Frustrating spins 1 on a 7-site fragment of the face-centred cubic lattice

All 7 sites have spin s = 1. H = Σ J Sᵢ·Sⱼ over 12 bonds:
J = 3 on 1–2, 1–3, 4–7, 6–7
J = −1 on 2–3, 2–6, 3–5, 3–6
J = x on 2–4, 3–4, 4–5, 4–6
As x rises from 0, bound the first point x* at which the ground state's total spin changes.

Bounds are rounded outwards (lower ones down, upper ones up), and the intercepts and slopes of the states' lines are rounded up. Percentages come from the printed bounds.

Write H = A + xB. For x ≤ 0, Lieb–Mattis applies to the sublattices {1,7} and {2…6}, of spins 2×1 = 2 and 5×1 = 5, so S = 3. Let E be the lowest energy with S = 3, and F that of the other 7 sectors. Certified diagonalization (<0.1 s) gives, at x = 0:
S | multiplets | energy ≥ | slope ⟨B⟩ ≤
0 | 36 | −17.921 | −1.241
1 | 91 | −19.496 | 0.237
2 | 105 | −20.355 | 0.854
3 | 84 | −21.211 | 3.134
4 | 49 | −15.611 | 3.545
5 | 21 | −9.451 | 3.384
6 | 6 | −0.939 | 3.895
The one sector left out has energy ≥ 7.999.

Split B into solvable pieces, with S(…) summing spins:
  S₄·S(2,3,5,6) ≥ −1×(4 + 1) = −5
So B ≥ −5. By Weyl, F ≥ −20.355 − 5x while E's state at x = 0 gives E ≤ −21.21 + 3.134x, so x* ≥ 0.855/8.134 ≥ 0.105.

E and F are concave, so they lie above their chords and below their states' lines ⟨A⟩ + x⟨B⟩. The spin holds while one of E's lines is under F's chords, and has changed once one of F's lines is under E's chords. A coarse scan first finds the spin changed at x = 0.5, so start there.
x = 0.5: E ≥ −19.811 with line −20.968 + 2.316x, and F ≥ −20.64 (S = 2) with line −19.797 − 1.682x.
  −21.21 + 3.134x minus F's chord is −0.855 at 0 and 0.997 at 0.5, so x* ≥ 0.5×0.855/1.852 ≥ 0.230.
  −19.797 − 1.682x minus E's chord is 1.414 at 0 and −0.827 at 0.5, so x* ≤ 0.5×1.414/2.241 ≤ 0.316.
x = 0.25: E ≥ −20.462 with line −21.17 + 2.839x, and F ≥ −20.333 (S = 2) with line −20.165 − 0.668x.
  [0, 0.25] is safe: at worst, at 0.25, −20.460 < −20.333.
  −21.17 + 2.839x minus F's chord is −0.12725 at 0.25 and 0.8895 at 0.5, so x* ≥ 0.25 + 0.25×0.12725/1.01675 ≥ 0.2812.
  −20.165 − 0.668x minus E's chord is 0.13 at 0.25 and −0.688 at 0.5, so x* ≤ 0.25 + 0.25×0.13/0.818 ≤ 0.2898.
x = 0.295: E ≥ −20.3352 with line −21.151 + 2.7659x, and F ≥ −20.3677 (S = 2) with line −20.1019 − 0.9007x.
  −21.151 + 2.7659x minus F's chord is −0.126525 at 0.25 and 0.0326405 at 0.295, so x* ≥ 0.25 + 0.045×0.126525/0.1591655 ≥ 0.2857.
  −20.1019 − 0.9007x minus E's chord is 0.134925 at 0.25 and −0.0324065 at 0.295, so x* ≤ 0.25 + 0.045×0.134925/0.1673315 ≤ 0.2863.

So 0.2857 ≤ x* ≤ 0.2863. The width is 0.21% of the lower end, and Weyl's bound reached 37% of that end. To first order in x, S = 2 would cross at (−20.355 + 21.211)/(3.134 − 0.854) ≈ 0.375. Classical spins start to cant near 0.232. Further diagonalization finds a ground state with S = 2 at x = 0.287, 0.5, 1, 1.5, 2, 3 and 5; S = 1 at x = 10.